The ground-state spin of Mn₈ as a cubane with a dangling site on each vertex

All 8 sites are Mn³⁺ (s = 2). H = Σ J Sᵢ·Sⱼ over 10 bonds (model values, cm⁻¹):
J = 20 on 1–2, 1–3, 1–4, 2–3, 2–4, 3–4
J = −4 on 1–5, 2–6, 3–7, 4–8
Without diagonalizing, which total spin from 0 to 16 has the least energy E(S)? M is the total Sᶻ.

Bounds are rounded outwards (lower ones down, upper ones up). Differences and the percentage come from the printed bounds.

Lieb–Mattis fails on the loop 1–2–3–1, with its 3 antiferromagnetic bonds. A best collinear state turns 2, 3, 6, 7 down and frustrates 1–4, 2–3, for an energy −544 + 2×160 = −224 and |M| = 0.

S(A) sums the spins on the sites A, and a ⊗ b → c gives the sizes of two spins and of their sum. In a coupled state Sᵢ acts as gᵢS(A) (projection theorem), with g = 1 at first. Joining A to B adds the energy K times the product S(A)·S(B), where K = Σ J gᵢgⱼ over the bonds between them:
  Align S(1,2) to 4: g = 1/2, inner bonds 20×4 = 80.
  Align S(3,8) to 4: g = 1/2.
  Align S(5,6) to 4: g = 1/2.
  S(5,6) with S₇, 4 ⊗ 2 → 2: product (6 − 20 − 6)/2 = −10, K = 0, energy 0; g scales by (20 − 10)/6 = 5/3 and −2/3.
  S(3,8) with S(5,6,7), 4 ⊗ 2 → 2: product (6 − 20 − 6)/2 = −10, K = −4×(−2/3)×(1/2) = 4/3, energy −40/3; g scales by (20 − 10)/6 = 5/3 and −2/3.
  S(3,5,6,7,8) with S₄, 2 ⊗ 2 → 4: product (20 − 6 − 6)/2 = 4, K = 20×(5/6) − 4×(5/6) = 40/3, energy 160/3; g scales by 1/2 and 1/2.
  S(1,2) with S(3…8), 4 ⊗ 4 → 0: product (0 − 20 − 20)/2 = −20, K = 2×20×(5/12)×(1/2) + 2×20×(1/2)×(1/2) − 2×4×(−5/18)×(1/2) = 175/9, energy −3500/9.
So min E ≤ 80 − 40/3 + 160/3 − 3500/9 = −2420/9, with S = 0. A matrix-product state certifies E(0) ≤ −283.11. Any sector with a lower bound above that is out.

Split H − 40M into solvable pieces, whose minima add up to a lower bound. M′ is a piece's own M:
  −4 S₁·S₅ is least at 2 ⊗ 2 → 4: 4×(−4) = −16; likewise S₂·S₆, S₃·S₇ and S₄·S₈
  10 S(1,2,3,4)² − 40M′ is least at spin 1: 10×2 − 40×1 = −20
The pieces' fields total 40 on 1, 2, 3, 4; 0 on 5, 6, 7, 8. The field missing on single spins costs at most 4×40×2 = 320. Subtract the squares' s(s+1) terms, 240. The sum is −4×16 − 20 − 320 − 240 = −644, so at M = S, E(S) ≥ −644 + 40S. That reaches −283.11 at S ≈ 9.02, and excludes S ≥ 10.

A moment bound minimizes ⟨H⟩ requiring only ⟨O†O⟩ ≥ 0 for spin polynomials O of a given degree (at degree 3, scalars and vectors on connected sites), and that S² acts as S(S+1) in the moments used. Optimality adds two facts about a sector's lowest state: ⟨[H, Sᵢ·Sⱼ×Sₖ]⟩ = 0, and ⟨[O, [H, O]]⟩ ≥ 0 for O = Σ c Sᵢ·Sⱼ. Certified bounds on E(S) (costs are for S = 0), with a dash where one wasn't run:
S | multiplets | degree 1 (4 moments, <0.1 s) ≥ | degree 2 (36, <0.1 s) ≥ | + optimality (36, <0.1 s) ≥ | + degree 3 (94, 0.1 s) ≥ | trial ≤
0 | 1085 | −336.01 | −284.69 | −284.69 | −283.68 | −283.11
1 | 3080 | −335.17 | −284.13 | −284.13 | −283.15 | −282.47
2 | 4600 | −333.47 | −283.00 | – | – | –
3 | 5460 | −330.87 | −281.27 | – | – | –
4 | 5620 | −327.28 | −278.89 | – | – | –
5 | 5180 | −322.58 | −275.78 | – | – | –
6 | 4340 | −316.58 | −271.85 | – | – | –
7 | 3325 | −308.97 | −266.79 | – | – | –
8 | 2331 | −299.24 | −256.98 | – | – | –
9 | 1492 | −286.46 | −236.89 | – | – | –
The spins not listed are already excluded.

Degree 1 removes none; degree 2 removes S = 2 to 9; optimality removes none; degree 3 removes none. E(0) is enclosed to 0.57 cm⁻¹ (0.20% of 283.11). The bounds don't decide between S = 0 and 1. The trial energy for S = 1 is 0.64 cm⁻¹ above that for 0, and E(1) is enclosed to 0.68.

Uncertified, symmetrized ⟨Sᵢ·Sⱼ⟩ at S = 0 in the last relaxation (trial state in brackets), for one bond of each symmetry class: −1.90 (−1.89) on 1–2, 3.51 (3.51) on 1–5.